Weighted Anderson clusters for the spin-1 Heisenberg isosceles triangular tube

Each cell n ∈ ℤ has spins aₙ, bₙ and cₙ of length 1 (ħ = 1), and

H = Σₙ [aₙ·aₙ₊₁ + bₙ·bₙ₊₁ + cₙ·cₙ₊₁ + 1.5 (aₙ·bₙ + bₙ·cₙ) + 2 aₙ·cₙ].

Bound the ground-state energy per cell, e, by sharing each coupling among its copies in a finite cluster, equally and then optimally.

Gaps come from the printed, rounded bounds.

If the translates of K add up to H, then e is at least K's lowest level. All bounds are verified and rounded outwards. On the consecutive sites b₁, c₁, a₂, b₂, c₂, a₃ (written b₁…a₃), equal shares give

K = a₂·a₃ + b₁·b₂ + c₁·c₂ + (3/2) a₂·b₂ + (3/4) (b₁·c₁ + b₂·c₂) + 2 a₂·c₂.

The lowest sectors of K begin at −8.540 for total spin 0 (15 multiplets), −8.689 for 1 (36), −7.626 for 2 (40) and −5.741 for 3 (29). So e ≥ −8.689.

The lowest multiplet has ⟨b₁·c₁⟩ = −1.37 and ⟨b₂·c₂⟩ = 0.06. To first order, moving part of a positive coupling to a copy with a higher mean raises the level. Optimizing and rounding gives

K = a₂·a₃ + b₁·b₂ + c₁·c₂ + 1.5 a₂·b₂ + 1.5 b₂·c₂ + 2 a₂·c₂.

The lowest sectors of K begin at −8.522 for total spin 0, −8.071 for 1, −7.251 for 2 and −5.822 for 3. So e ≥ −8.522.

Matrix-product states of bond dimension χ give e ≤ −6.361 (χ = 2), −6.790 (χ = 4), −6.989 (χ = 8), −7.056 (χ = 16), −7.087 (χ = 32) and −7.096 (χ = 48). For 7 of the 10 clusters tried, picked by their results, the table has the lower bound with equal shares, that level's total spin, and the bound with optimized shares. A gap is the distance to −7.096 as a fraction of |e| ≈ 7.096.

cluster | spins | states | equal shares | total spin | gap | optimized | gap | time
a₁…c₂ | 6 | 729 | −8.522 | 0 | 20% | −8.522 | 20% | 0.01 s
a₁…a₃ | 7 | 2187 | −8.110 | 1 | 14% | −8.087 | 14% | 0.1 s
b₁…b₃ | 7 | 2187 | −9.323 | 0 | 31% | −8.075 | 14% | 0.06 s
c₁…c₃ | 7 | 2187 | −8.110 | 1 | 14% | −8.087 | 14% | 0.08 s
a₁…b₃ | 8 | 6561 | −8.242 | 0 | 16% | −7.693 | 8.4% | 0.2 s
a₁…c₃ | 9 | 19683 | −7.690 | 0 | 8.4% | −7.492 | 5.6% | 0.6 s
b₁…a₄ | 9 | 19683 | −7.933 | 1 | 12% | −7.456 | 5.1% | 0.7 s

So −7.456 ≤ e ≤ −7.096. The lower bound comes from the row b₁…a₄, whose shares are listed below. On b₁…b₃ optimizing gains 1.248. With the rest kept equal, reweighting bₙ·bₙ₊₁ alone recovers under 0.1% of the unrounded gain; aₙ·bₙ and bₙ·cₙ alone, over 99.9%.

On b₁…a₄, the rounded shares below, listed from left to right, prove e ≥ −7.456. At the optimum, some state of the lowest level gives all copies of a term one mean. The means are uncertified.

term | copies' means at equal shares | new shares | common mean at the optimum | trial state
aₙ·aₙ₊₁ | −1.09, −1.16 | 0.56, 0.44 | −1.208 | −1.089
bₙ·bₙ₊₁ | −0.92, −1.50 | 0.47, 0.53 | −1.352 | −1.246
cₙ·cₙ₊₁ | −0.82, −1.26 | 0.44, 0.56 | −1.181 | −1.089
aₙ·bₙ | −0.77, −0.65 | 0.88, 0.62 | −0.404 | −0.451
bₙ·cₙ | −1.69, −0.05, −0.27 | −0.05, 1.06, 0.49 | −0.570 | −0.451
aₙ·cₙ | −1.29, −1.20 | 1.12, 0.88 | −1.127 | −1.160

With coupling J on aₙ·cₙ, the cluster b₁…a₃ has these rounded best shares. The upper bounds use χ ≤ 16.

J | equal-share bound | shares of bₙ·cₙ | e ≥ | e ≤
0.5 | −8.136 | 0, 1.5 | −8.079 | −6.864
1 | −7.938 | 0, 1.5 | −7.914 | −6.509
3 | −10.100 | 0, 1.5 | −9.869 | −8.440
4 | −11.702 | 0, 1.5 | −11.462 | −10.146